An image state above a dielectric film

A film of thickness d = 5 and permittivity 1.5 lies on a metal, so v = 0.05/z + 0.24Σ (−0.2)ⁿ⁻¹/(z + 5n) over n ≥ 1. In atomic units H = −½ d²/dz² + V on the continuum z > 0, with a hard wall at 0 and V = −v. Enclose E, the second level.

Bounds are rounded outwards (lower ones down, upper ones up), and coefficients so as to raise the parabola. Gaps and percentages come from the printed numbers.

Near 0, v ≈ 0.05/z + 0.04376, and far out v ≈ 0.25/z − (5/6)/z². Since V ≥ −0.25/z, the Coulomb level with one node, n = 2, gives E ≥ −0.25²/(2·2²) = −1/128. V is concave in z², so it lies below the parabola −0.0063 + 0.0000006683z² that touches at z = 55. Its frequency is ω = √0.0000013366, so E ≤ −0.0063 + 3.5ω ≤ −0.00225.

Some values, each from the unrounded v:
z | z·v | V | parabola
1 | 0.0862 | −0.0862 | −0.00630
4 | 0.145 | −0.0362 | −0.00629
9 | 0.185 | −0.0205 | −0.00625
20 | 0.215 | −0.0107 | −0.00603
30 | 0.225 | −0.00750 | −0.00570
40 | 0.231 | −0.00577 | −0.00523
50 | 0.234 | −0.00469 | −0.00463
90 | 0.241 | −0.00268 | −8.87e-4
200 | 0.246 | −0.00123 | 0.0204

Temple's E ≥ ⟨H⟩ − variance/(ρ − ⟨H⟩) needs a floor ρ under all but two levels. Counting nodes in a staircase below V gives ρ = −0.0025.

Lehmann's and Ritz's bounds from z (1 + (α − 0.05)z)exp(−αz), with a geometric sequence of α chosen afresh in each row. The moments (uncertified) are Ritz's, and the variance is that of the mixture with the highest Temple bound. Gaps are relative to the binding at the best upper bound.
functions | first α | ratio | ⟨z⟩ | ⟨v⟩ | variance | lower | upper | gap/binding | seconds, given the α
2 | 0.076 | 2 | 36.4 | 0.00840 | 6.9e-8 | −0.004753 | −0.004721 | 0.0068 | 0.02
3 | 0.076 | 1.5 | 37.7 | 0.00810 | 4.2e-8 | −0.004735 | −0.004719 | 0.0034 | 0.02
4 | 0.09 | 1.3 | 36.7 | 0.00819 | 5.5e-9 | −0.0047307 | −0.0047290 | 3.6e-4 | 0.02
6 | 0.09 | 1.3 | 36.6 | 0.00820 | 1.5e-10 | −0.004729169 | −0.004729147 | 4.7e-6 | 0.03
9 | 0.09 | 1.2 | 36.6 | 0.00820 | 3.1e-12 | −0.00472915546 | −0.00472915509 | 7.8e-8 | 0.04

So −0.00472915546 ≤ E ≤ −0.00472915509. Half of the variance comes from z < 16 with two functions, and from z < 81 with 9. Relative to the binding energy, the earlier lower bound falls short of the best upper one by 65% (Coulomb). The state is bound by about 129 meV, 1.9 nm above the wall on average.

Varying d:
d | parabola | lower | upper
1.75 | −0.00243 | −0.0059497 | −0.0059495
3.5 | −0.00233 | −0.0051696 | −0.0051695
5 | −0.00225 | −0.0047292 | −0.0047291
7 | −0.002169 | −0.0043013 | −0.0043012
14 | −0.001916 | −0.0034222 | −0.0034221